Moment hierarchy for the spin-1/2 Heisenberg model on the doubly decorated simple cubic lattice, J = (1, 1)

Spins 1/2 sit on the infinite simple cubic lattice with two extra sites in a row on every bond. Its 3D cell has seven sites (A, B1 to B6), and B2(−1,0,0) is B2 shifted by (−1,0,0) cells. Each cell's nine bonds form two symmetry classes:
class 1, J₁ = 1: A–B1, A–B2, A–B3, A–B4, A–B5, A–B6 (making six-arm stars)
class 2, J₂ = 1: B1–B2(−1,0,0), B3–B5(0,0,1), B4–B6(0,−1,0) (making dimers)
H = Σ J Sᵢ·Sⱼ counts each bond once, with ħ = 1. Bound the ground-state energy per site, e.

Bounds and proved ranges are rounded outwards (lower ends down, upper ends up). Gaps and percentages come from the printed numbers.

Let c₁, c₂ be the means of ⟨S·S⟩ over each class. Then e = (6/7)c₁ + (3/7)c₂. Squares give a first bound. Their four-spin terms cancel by S×S = iS, and an unbonded pair is given its extreme S·S.
Let S be A's spin, and L₁ the sum over B1, B2, B3, B4, B5, B6. For U = −4S − 0.5 L₁ + iS×L₁ and V = 2 + S·L₁,
  0 ≤ U†·U + V² = 16 + 14S·L₁ + L₁².
On average S·L₁ = 6c₁ and L₁² ≤ 12, so 84c₁ ≥ −28.
Let S be B1's spin, and L₁ the spin of A and L₂ the spin of B2(−1,0,0). For U = −1.7 S − 0.3 L₁ − 0.5 L₂ + iS×(0.6 L₁ + L₂) and V = 0.9 + S·(0.6 L₁ + L₂),
  0 ≤ U†·U + V² = 2.9775 + 3.42 S·L₁ + 4.9 S·L₂ + 0.36 L₁² + 1.2 L₁·L₂ + L₂².
On average S·L₁ = c₁, S·L₂ = c₂, L₁² = 0.75, L₁·L₂ ≤ 0.25 and L₂² = 0.75, so 3.42 c₁ + 4.9 c₂ ≥ −4.2975.
Multiplying by 0.006643 and 0.08746 and adding gives e ≥ −0.56187 + R, with the remainder R = 0.00002 c₁ + 0.00002 c₂ (rounded away from zero). Since c₁ ≥ −3/4 and c₂ ≥ −3/4, R ≥ −0.00003. So e ≥ −0.5619.

Any state bounds e from above. These repeat a unit along the given cell vectors, perhaps with commuting or disjoint gates on top, so that interval arithmetic can evaluate them on the infinite lattice.
optimized unit | repeated by | e ≤
14 unentangled spins | (1,1,0) (1,0,1) (0,1,1) | −0.3214
14 spins with 18 commuting gates exp(−iθSᶻSᶻ), one a bond, in local axes | (1,1,0) (1,0,1) (0,1,1) | −0.4602
one 14-site cluster | (1,1,0) (1,0,1) (0,1,1) | −0.4433
one 16-site and one 12-site cluster joined by four 4-site and two 2-site gates | (1,0,1) (1,0,−1) (0,2,0) | −0.4752

The matrix ⟨P†Q⟩ over any list of operators is positive semidefinite in every state. A ground state averaged over symmetries keeps its energy, so entries can be equated under translations and 48 point operations, and many vanish or coincide by spin symmetries and time reversal. Optimizing over the remaining entries, or moments, is a semidefinite program, whose dual certificate is verified in interval arithmetic. Lists are centred on A and B1, with 1 included, and reach is the sum of an operator's sites' distances from the centre, in bonds. For example, with A, B1, B2 as sites 0 to 2, the matrix's real part, summed over components, includes
P \ Q | S₀ | S₁ | S₂ | iS₀×S₁ | iS₀×S₂
S₀ | 3/4 | c₁ | c₁ | −c₁ | −c₁
S₁ | c₁ | 3/4 | ⟨S₁·S₂⟩ | c₁ | 0
S₂ | c₁ | ⟨S₁·S₂⟩ | 3/4 | 0 | c₁
iS₀×S₁ | −c₁ | c₁ | 0 | 3/8 − (1/2)c₁ | (1/2)⟨S₁·S₂⟩
iS₀×S₂ | −c₁ | 0 | c₁ | (1/2)⟨S₁·S₂⟩ | 3/8 − (1/2)c₁

rung | operators added (how many at each centre) | moments | e ≥ | relative gap to −0.4752 | uncertified c₁, c₂ | seconds
1 | Sᵢ to reach 1 (7+3) | 5 | −0.9643 | 103% | −0.75, −0.75 | <0.1
2 | Sᵢ to reach 6 (97+105) | 120 | −0.9643 | 103% | −0.75, −0.75 | 0.2
3 | Sᵢ·Sⱼ on bonds to reach 13 (186+150) | 325 | −0.6870 | 45% | −0.48, −0.65 | 1
4 | Sᵢ×Sⱼ on bonds to reach 9 (78+58) | 497 | −0.5111 | 7.6% | −0.29, −0.61 | 2
5 | rank-2 SᵢSⱼ on bonds to reach 9 (78+58) | 497 | −0.5111 | 7.6% | −0.29, −0.61 | 2
6 | products of spins two steps apart to reach 4 (81+81) | 1025 | −0.5040 | 6.1% | −0.28, −0.62 | 5
7 | three-spin products to reach 5 (84+68) | 1384 | −0.4963 | 4.4% | −0.28, −0.61 | 10
8 | Sᵢ to reach 7 (175+139); Sᵢ·Sⱼ on bonds to reach 15 (264+228); Sᵢ×Sⱼ on bonds to reach 13 (186+150); rank-2 SᵢSⱼ on bonds to reach 15 (264+228); products of spins two steps apart to reach 6 (171+141); three-spin products to reach 8 (108+148) | 3695 | −0.4952 | 4.2% | −0.28, −0.60 | 79
Rank 2 is the symmetric traceless part of the tensor product, and pairs two steps apart get all three products. Three-spin products live on connected triples, as Sᵢ(Sⱼ·Sₖ) and Sᵢ·(Sⱼ×Sₖ). The levels of a two-arm star require c₁ + c₂ ≥ −1, but rungs 1, 2 and 3 have −1.50, −1.50 and −1.13. Rung 4 has −0.90.

Starting from rung 7's −0.4963, each group of operators is either dropped or extended by one shell, and the extensions' gains were used to choose rung 8:
operators | e ≥ if dropped | next reach (how many) | moments | e ≥ if extended
Sᵢ | −0.4993 | 7 (175+139) | 1585 | −0.4962
Sᵢ·Sⱼ on bonds | −0.4963 | 15 (264+228) | 1545 | −0.4963
Sᵢ×Sⱼ on bonds | −0.5013 | 11 (108+108) | 1584 | −0.4958
rank-2 SᵢSⱼ on bonds | −0.4963 | 11 (108+108) | 1584 | −0.4963
products of spins two steps apart | −0.4982 | 6 (171+141) | 1748 | −0.4960
three-spin products | −0.5040 | 6 (108+108) | 1818 | −0.4956
Dropping three-spin products costs most, 0.0077 or 36% of that rung's gap. Of the extensions that were run, that of three-spin products gains most, 0.0007 or 3.3% of that rung's gap. Adding Sᵢ·Sⱼ on bonds gained 0.2773 at first, but none of that is lost by dropping them now.

Rung 8 raises the −0.5619 worked out above to −0.4952, with a separate certificate that isn't printed. So −0.4952 ≤ e ≤ −0.4752, which is 0.1538 to 0.1738 below the unentangled state's −0.3214. Quantum Monte Carlo on 1512 sites at temperature 1/40 gives an uncertified −0.4814 ± 0.0001, 69% of the way from the lower bound to the upper. Minimizing and maximizing a mean under rung 7 and e ≤ −0.4752 bounds it too.
symmetry-averaged mean | rung 8, uncertified | best trial state | proved range
c₁ | −0.275 | −0.265 | −0.315 to −0.214
c₂ | −0.605 | −0.579 | −0.681 to −0.479
S·S on A–B1(1,0,0) (2 steps) | 0.176 | not run | 0.109 to 0.221
S·S on A–A(1,0,0) (3 steps) | −0.147 | not run | −0.347 to 0.065
S·S on A–B1(0,1,0) (4 steps) | 0.114 | not run | −0.051 to 0.213
S·S on A–B1(−1,0,0) (4 steps) | 0.114 | not run | ≥ −0.123

At other values of J₂, rung 7 and a state with commuting gates, its repeating unit and angles chosen afresh for each row, give these bounds, beside the rung's uncertified means:
J₂ | e ≥ | e ≤ | relative gap | c₁ | c₂ | S·S on A–B1(1,0,0)
0.25 | −0.3230 | −0.3142 | 2.8% | −0.33 | −0.41 | 0.21
0.5 | −0.3734 | −0.3546 | 5.3% | −0.31 | −0.52 | 0.20
0.75 | −0.4326 | −0.4039 | 7.1% | −0.29 | −0.58 | 0.19
1.25 | −0.5622 | −0.5218 | 7.7% | −0.27 | −0.62 | 0.17
1.5 | −0.6299 | −0.5873 | 7.3% | −0.26 | −0.64 | 0.17
2 | −0.7691 | −0.7262 | 5.9% | −0.24 | −0.66 | 0.16